Temple and Schur bounds for Fe₄ as a sulfide-bridged cubane

All 4 sites are Fe²⁺ (s = 2). H = Σ J Sᵢ·Sⱼ over 6 bonds (model values, cm⁻¹):
J = 200 on 3–4
J = 180 on 2–3
J = 150 on 1–2, 1–3, 1–4, 2–4
Bound E(S), the lowest energy of total spin S, and find the ground state's spin.

Bounds are rounded outwards (lower ones down, upper ones up), and the squared elements w and the terms of Schur's sum are rounded up. Errors and differences come from the printed numbers.

With S(…) summing spins, H is H₀ = 150 S₂·S₄ + 180 S(2,4)·S₃ + 150 S₁·S(2,3,4) plus V = 20 S₃·S₄. If S(2,4) and S(2,3,4) have spins a and b, H₀ has Kambe's levels ε = −15 a(a+1) + 15 b(b+1) + 75 S(S+1) − 1890. Also 20 S₃·S₄ ≥ −20×2×(2 + 1) = −120.

By Weyl, a sector's nth level is at least its nth ε − 120; ρ is this bound for n = 2. Its first Kambe state has ⟨H⟩ = η ≥ E, where each bond of V adds J × projection factors × the dot product of the groups it joins. V's squared elements w to other states follow from 6j symbols, and only nonzero ones are listed. Temple gives E ≥ η − Σw/(ρ − η) if η < ρ. The Schur complement gives E ≥ L if L < ρ and Σ w/(ε − 120 − L) ≤ η − L.

S = 0, 5 multiplets: (a, b) = (4, 2) at ε = −2100, (3, 2) at −1980, (2, 2) at −1890, (1, 2) at −1830, …
  η = −2100 + 20×(1/2)×(−10) = −2200, and ρ = −2100.
  To (3, 2) at −1980: w = 20²×9/7 < 514.3
  Temple: E ≥ −2200 − 514.3/100 ≥ −2205.15.
  Schur: L = −2204.91 works, as 514.3/104.91 ≤ 4.903 ≤ 4.91.

S = 1, 12 multiplets: (a, b) = (4, 2) at ε = −1950, (3, 1) at −1890, (4, 3) at −1860, (3, 2) at −1830, …
  η = −1950 + 20×(1/2)×(−10) = −2050, and ρ = −2010.
  To (3, 2) at −1830: w = 20²×9/7 < 514.3
  Temple: E ≥ −2050 − 514.3/40 ≥ −2062.86.
  Schur: L = −2054.91 works, as 514.3/104.91 ≤ 4.903 ≤ 4.91.

Diagonalization certifies −2203.2699 ≤ E(0) ≤ −2203.2698. Errors from that upper end, relative to η − E ≈ −2200 + 2203.2698 = 3.2698, with Schur and Ritz keeping the lowest Kambe states exactly:
  Weyl: ≥ −2220 (512%)
  Temple: ≥ −2205.15 (58%)
  1 state: ≥ −2204.91 (50%), ≤ −2200 (100%)
  2 states: ≥ −2203.323 (1.6%), ≤ −2203.15 (3.7%)
  3 states: ≥ −2203.2713 (0.046%), ≤ −2203.2662 (0.11%)
Second-order perturbation theory, −2200 − 514.3/120 ≈ −2204.29, is too low by 31% of η − E.

For other spins Weyl gives E(2) ≥ −1770 from (4, 2), E(3) ≥ −1320 from (4, 2), E(4) ≥ −720 from (4, 2), and no less for the rest. So S = 0 is lowest, by between −2054.91 + 2203.2698 = 148.3598 and −2050 + 2203.2699 = 153.2699 cm⁻¹.